Barta's bound for the XY model on a polyhedron of 6 triangles and 6 pentagons

For 14 spins 1/2, H = Σ (−SᵢˣSⱼˣ − SᵢʸSⱼʸ) over 24 bonds: the path 1–2–…–14, 1–7, 1–8, 2–14, 3–5, 4–11, 4–12, 5–7, 6–10, 8–13, 9–13, 12–14. Bound the lowest energy E with total Sᶻ = 0, and the step from E to the lowest energy with Sᶻ = 1.

Bounds are rounded outwards (lower ones down, upper ones up) unless marked “about”, and the stars' minima are rounded down. Errors and the step's range come from the printed bounds.

Every exchange element is −1/2, though the graph has odd loops, so E ≥ min Hψ/ψ for any ψ > 0 on the 3432 configurations with 7 spins down. If a counts antiparallel bonds, ψ = 1 has Hψ/ψ = −0.5a. As a is at most 18 and averages 24×2×7×7/(14×13) = 168/13, −9 ≤ E ≤ −6.461.

Take ψ = tᵃ with t = 1.14. Exchanging an antiparallel bond's spins adds −½t^(the change in a) to the diagonal energy. The worst configuration at each a:
a | configurations | down spins of the worst | Hψ/ψ
18 | 16 | {2,5,6,8,9,11,12} | −½(6t⁻¹ + 12t⁻²) ≥ −7.249
17 | 120 | {2,4,5,6,8,9,12} | −½(t + 3 + 7t⁻¹ + 5t⁻² + t⁻⁴) ≥ −7.360
16 | 336 | {1,2,4,5,9,10,12} | −½(4t + 4 + 4t⁻¹ + 2t⁻² + 2t⁻³) ≥ −7.479
15 | 448 | {1,2,4,6,9,10,12} | −½(6t + 5 + 2t⁻¹ + 2t⁻³) ≥ −7.473
14 | 528 | {1,2,3,6,9,10,12} | −½(2t² + 8t + 2t⁻² + 2t⁻³) ≥ −7.305
13 | 552 | {1,2,4,5,9,10,11} | −½(2t³ + 3t² + 3t + 1 + 2t⁻¹ + t⁻² + t⁻³) ≥ −7.241
12 | 508 | {1,2,3,5,9,10,11} | −½(t⁴ + 2t³ + t² + 4t + 1 + 2t⁻¹ + t⁻²) ≥ −7.018
11 | 408 | {1,2,3,4,8,9,10} | −½(t⁴ + 3t³ + 4t² + 2 + t⁻¹) ≥ −7.105
10 | 276 | {1,2,3,4,9,10,11} | −½(2t⁴ + 4t³ + 2t² + 2t) ≥ −7.092
9 | 144 | {1,3,4,5,7,8,9} | −½(2t⁴ + 3t³ + 3t² + t) ≥ −6.431
8 | 60 | {1,2,3,5,7,8,9} | −½(2t⁴ + 2t³ + 2t² + 2t) ≥ −5.611
7 | 24 | {1…5,7,8} | −½(3t⁴ + 4t³) ≥ −5.497
6 | 12 | {1…7} | −½(4t⁴ + 2t³) ≥ −4.860
So E ≥ −7.479. Raising t worsens the row a = 15, and lowering it a = 16. Numerically, those values of a hold 22% and 23% of the true state's weight.

For comparison, a star of d bonds with Sᶻ = m has its lowest level at −Δ/4 − ½√((d+1)²/4 + (Δ² − 1)m²) if |m| ≤ (d − 1)/2, where Δ = 0 is the zz coupling. Its polarized states, at Δd/4, lie higher. H is half the sum of the stars of 3 and 4 bonds around every site, with the minima −4/4 and −½√(2.5² − 1×0.5²), so E ≥ ½(−8×1 − 6×1.225) = −7.675.

The eigenvector certifies −6.92966 ≤ E ≤ −6.92965. Barta's and Rayleigh's bounds, each optimized, with parameters counted after symmetry and errors relative to that upper end:
  tᵃ (1 parameter): −7.474 (7.9%) and −6.899 (0.44%)
  a factor per bond (3 parameters): −7.328 (5.7%) and −6.902 (0.40%)
  + pairs at distance 2 (8 parameters): −7.126 (2.8%) and −6.9269 (0.040%)
  + all pairs (10 parameters): −6.999 (1.0%) and −6.92903 (0.0089%)
Rayleigh's best t is about 1.197, and at its unrounded value Barta's bound is about −8.1.

With 6 spins down, such functions give [−6.887, −6.7806]. So by them alone the step lies between −6.887 + 6.92903 = 0.04203 and −6.7806 + 6.999 = 0.2184. That sector's eigenvector certifies [−6.78202, −6.78201], and the two eigenvectors narrow the difference to [0.14763, 0.14765].